A quantum dot of 19 unit cubes in three layers

Layer 1:
· A · ·
· B · ·
C D · ·
E · · ·

Layer 2:
F G H I
J K · ·
L M · ·
N O · ·

Layer 3:
· · · ·
· P · ·
· Q · ·
· R S ·

Layers are stacked along z, with x to the right and y up the page. Bound the lowest eigenvalue λ of the continuum −∇² in the union of A to S, with ψ = 0 on its surface. Where is the coarse lower bound's slack?

Bounds are rounded outwards (lower ones down, upper ones up). Gaps come from the printed bounds.

Enlarging the dot lowers λ, so the enclosing 4×4×3 box gives λ ≥ π²(1/16 + 1/16 + 1/9) ≥ 2.330. The ball of the same volume 19, with a radius just under 1.6554, lies lower too (Faber–Krahn), so λ ≥ π²/1.6554² ≥ 3.601. Along a wall-to-wall chord of length ℓ, the kinetic energy is at least π²/ℓ² per unit probability. Summed over the axis-parallel chords through a point, 1/ℓ² is 1/16 + 1/16 + 1/4 = 3/8 in G; 1/16 + 1/9 + 1/4 = 61/144 in K and M; 1/9 + 1/9 + 1/4 = 17/36 in D; 1/16 + 1/4 + 1/4 = 9/16 in L, N and O; 1/9 + 1/4 + 1/4 = 11/18 in R; 1/4 + 1/4 + 1/4 = 3/4 in C; and no less in A, B, E, F, H, I, J, P, Q and S. So λ ≥ 3π²/8 ≥ 3.701.

A plane section, which costs at least its own lowest level (certified separately), can replace two of the chords. Each cube then pays for its section and for the chord normal to it.

normal | sections and their lower bounds | a cheapest cube | λ ≥
x | ABDGKMOPQR 2.31; CEFJLN 4.69; H, I, S 19.73 | G: 2.31 + π²/16 | 2.92
y | CDLMQ 4.69; AFGHI 8.03; BJKP 8.10; ENORS 8.12 | L: 4.69 + π²/16 | 5.30
z | FGHIJKLMNO 3.04; ABCDE 8.51; PQRS 9.35 | K: 3.04 + π²/9 | 4.13

The inscribed 2×4×1 box FGJKLMNO gives λ ≤ 21π²/16 ≤ 12.96. A better trial state mixes the normalized ground states of four boxes, each extended by zero: u₁ on FGJKLMNO (2×4×1, level 12.96), u₂ on ABDGKM (1×3×2, level 13.44), u₃ on KMOPQR (1×3×2, level 13.44) and u₄ on CDLM (2×1×2, level 14.81). Where they overlap, (∫uᵢuⱼ, ∫∇uᵢ·∇uⱼ) is (0.321, 1.79) for u₁u₂ and u₁u₃; (0.347, 1.94) for u₁u₄; (0.193, 1.46) for u₂u₃; (0.214, 1.30) for u₂u₄; (0.136, 0.151) for u₃u₄. These are rounded to the safe side, and ψ = 10u₁ + 7u₂ + 7u₃ + 6u₄ has ∫ψ² ≥ 413.834 and ∫|∇ψ|² ≤ 4145.244, so λ ≤ 10.02.

Hersch's method gives each shared face its own number p, and adds p∫ψ² over that face to the energy on one side and −p∫ψ² on the other, which changes nothing in total. Each cube then separates into intervals with these Robin coefficients at their ends (∞ at walls), and λ is at least the lowest cube's level. The table gives each interval's two coefficients and its ground state, with rounded constants and coordinates measured within the cube, and adds up the exact levels, each rounded down.

cube | x ends: ground state | y | z | level ≥
A | (∞, ∞): sin(πx) | (−0.8, ∞): sin(0.759(1−y)) | (∞, −1.9): sinh(1.80z) | 9.86 + 0.57 − 3.24 = 7.19
B | (∞, ∞): sin(πx) | (−1.3, 0.8): cosh(1.35(1−y) + 0.68) | (∞, −1.3): sinh(0.978z) | 9.86 − 1.82 − 0.96 = 7.08
C | (∞, −0.1): sin(1.50x) | (1.6, ∞): sin(2.20(1−y)) | (∞, −1): z | 2.26 + 4.83 = 7.09
D | (0.1, ∞): sin(1.63(1−x)) | (∞, 1.3): sin(2.12y) | (∞, −1): z | 2.66 + 4.49 = 7.15
E | (∞, ∞): sin(πx) | (∞, −1.6): sinh(1.43y) | (∞, −1.2): sinh(0.790z) | 9.86 − 2.04 − 0.63 = 7.19
F | (∞, −1.4): sinh(1.14x) | (−1.4, ∞): sinh(1.14(1−y)) | (∞, ∞): sin(πz) | −1.31 − 1.31 + 9.86 = 7.24
G | (1.4, 3.5): sin(1.77(1−x) + 0.47) | (−1.3, ∞): sinh(0.978(1−y)) | (1.9, ∞): sin(2.27(1−z)) | 3.13 − 0.96 + 5.14 = 7.31
H | (−3.5, 3.5): exp(−3.5x) | (∞, ∞): sin(πy) | (∞, ∞): sin(πz) | −12.25 + 9.86 + 9.86 = 7.47
I | (−3.5, ∞): sinh(3.49(1−x)) | (∞, ∞): sin(πy) | (∞, ∞): sin(πz) | −12.21 + 9.86 + 9.86 = 7.51
J | (∞, −1.5): sinh(1.29x) | (−1.1, 1.4): sinh(1.07(1−y) + 1.0) | (∞, ∞): sin(πz) | −1.66 − 1.14 + 9.86 = 7.06
K | (1.5, ∞): sin(2.17(1−x)) | (−0.7, 1.3): sinh(0.509(1−y) + 0.41) | (1.3, 2.2): cos(1.62z − 0.68) | 4.72 − 0.26 + 2.60 = 7.06
L | (∞, −0.5): sin(1.17x) | (0.8, 1.1): cos(1.27y − 0.56) | (1, ∞): sin(2.03(1−z)) | 1.35 + 1.62 + 4.11 = 7.08
M | (0.5, ∞): sin(1.84(1−x)) | (1.1, 0.7): cos(1.24y − 0.73) | (1, 1.8): cos(1.48z − 0.59) | 3.37 + 1.53 + 2.18 = 7.08
N | (∞, −0.1): sin(1.50x) | (∞, −0.8): sin(0.759y) | (1.2, ∞): sin(2.09(1−z)) | 2.26 + 0.57 + 4.37 = 7.20
O | (0.1, ∞): sin(1.63(1−x)) | (∞, −1.1): sinh(0.553y) | (∞, 1.5): sin(2.17z) | 2.66 − 0.31 + 4.72 = 7.07
P | (∞, ∞): sin(πx) | (−0.3, ∞): sin(1.35(1−y)) | (−2.2, ∞): sinh(2.14(1−z)) | 9.86 + 1.82 − 4.58 = 7.10
Q | (∞, ∞): sin(πx) | (0, 0.3): cos(0.522y) | (−1.8, ∞): sinh(1.68(1−z)) | 9.86 + 0.27 − 2.82 = 7.31
R | (∞, 3.5): sin(2.52x) | (∞, 0): sin(πy/2) | (−1.5, ∞): sinh(1.29(1−z)) | 6.34 + 2.46 − 1.66 = 7.14
S | (−3.5, ∞): sinh(3.49(1−x)) | (∞, ∞): sin(πy) | (∞, ∞): sin(πz) | −12.21 + 9.86 + 9.86 = 7.51

Hence λ ≥ 7.06, set by J and K, which beats the planes' 5.30. Subdividing tightens this. Each row below uses the optimal p on its grid for the lower bound, and Rayleigh–Ritz with piecewise triquadratic functions for the upper one. Graded parts grow as 1:3:5 from both ends.

parts per side | numbers p | functions | lower | upper | gap/upper | time
1 | 27 | 55 | 7.12 | 8.51 | 16% | 20 ms
2 equal | 336 | 783 | 7.48 | 8.31 | 10% | 80 ms
4 equal | 3168 | 7903 | 7.80 | 8.22 | 5.1% | 0.8 s
4 graded | 3168 | 7903 | 7.91 | 8.19 | 3.4% | 0.9 s
6 graded | 11232 | 28655 | 8.02 | 8.17 | 1.8% | 8.5 s

With undivided cubes, the best p makes all 19 levels equal, and their Lagrange multipliers act as probabilities. On the best trial state the 19 inequalities have a total slack of 8.17 − 7.12 ≈ 1.1. The shares, uncertified, are:

cube | multiplier | trial probability | slack
M | 27.1% | 30.4% | 24.5%
L | 17.4% | 17.8% | 13.8%
K | 12.8% | 15.2% | 13.3%
D | 7.6% | 7.3% | 10.8%
C | 7.4% | 5.7% | 9.0%
J | 4.1% | 4.4% | 2.7%
O | 5.5% | 4.4% | 8.2%
N | 5.1% | 4.1% | 5.9%
B | 3.1% | 2.9% | 2.8%
Q | 3.1% | 2.7% | 2.1%
G | 1.2% | 1.3% | 1.7%
P | 1.2% | 1.2% | 1.1%
E | 2.0% | 1.1% | 1.6%
R | 1.7% | 0.8% | 2.0%
the other five together | 0.7% | 0.7% | 0.5%